Two proposed lower bounds for masses 3/2, 1 and ∞ and charges −1, −1 and 8

In the 3D continuum (ħ = 1), three particles with masses 3/2, 1 and ∞ and charges −1, −1 and 8 have
H = p₁²/3 + p₂²/2 + 1/r₁₂ − 8/r₁₃ − 8/r₂₃.
E is the bottom of the spectrum, with particle 3 fixed.
Test these claims.
(a) Particle 1 has at least −48, and screens particle 2's attraction from 8 to 7, so E ≥ −48 − 1·7²/2.
(b) The exact ground state has ⟨1/r₁₂⟩ ≥ 1/(⟨r₁₃⟩ + ⟨r₂₃⟩), and 1s orbitals have ⟨r⟩ = 1/8 and 3/16, so E ≥ −80 + 1/(1/8 + 3/16).

Final and intermediate bounds are rounded outwards (lower ones down, upper ones up), with their coefficients rounded in the safe direction. The gap comes from the printed bounds.

1. A trial state. Any state's mean energy bounds E from above. Put r₁₂ = x + y, r₁₃ = x + z, r₂₃ = y + z, with volume r₁₂r₁₃r₂₃ dx dy dz. For the weight exp(−αx − βy − γz), let Π = αβγ. In units of 1/Π³, the overlap (the integral of 1) is 2(α + β + γ)(αβ + αγ + βγ) − 4Π, and the integral of 1/r₁₂ is 2α²β² + (α + β + γ)Π. By parts, ψ = e^(−F) has ⟨p²⟩ = ⟨∇²F⟩/2. Take ψ = exp(−11r₁₃/2 − 7r₂₃/2).
ψ² has (α, β, γ) = (11, 7, 18), Π = 1386 and overlap 2·36·401 − 4·1386 = 23328. 1/r₁₂ gives 2·77² + 49896 = 61754, 1/r₁₃ gives 2·198² + 49896 = 128304 and 1/r₂₃ gives 2·126² + 49896 = 81648.
Then p₁² gives (11/2)·128304 = 705672 and p₂² gives (7/2)·81648 = 285768. The kinetic energy is (1/3)·705672 + (1/2)·285768 = 378108 and the net attraction is −61754 + 8·128304 + 8·81648 = 1617862.
Multiplying the exponents by λ gives ⟨H⟩ ≤ 16.2084λ² − 69.3527λ. At λ ≈ 2.139, E ≤ −69.3527²/(4·16.2084) ≤ −74.186.

2. A bound that holds. Without 1/r₁₂ the ground state is exp(−12r₁₃ − 8r₂₃), at −48 − 32 = −80, and the next level is 24 higher. The bare ground state has ⟨r₁₂⟩ = 3/24 + 3/16 − (3·12² + 7·12·8 + 3·8²)/(2·20³) = 0.2315, so by Cauchy–Schwarz 1/r₁₂ is at least 1/0.2315 times its projector. That lifts this one state and leaves the next level where it is.
E ≥ −80 + min(1/0.2315, 24) = −35040/463 ≥ −75.681.

3. The claims.
(a) comes to −72.5, and is false: the trial state lies at least 1.686 below it. By Newton's theorem 1/r₂₃ is the most that a spherical cloud can repel, so this is an upper bound.
(b) comes to −76.8. That's true, as E ≥ −75.681, but the argument fails. Those radii belong to the bare orbitals, and nothing here bounds the exact state's.

Result: −75.681 ≤ E ≤ −74.186. The gap is 2.0% of the trial state's total binding, 74.186.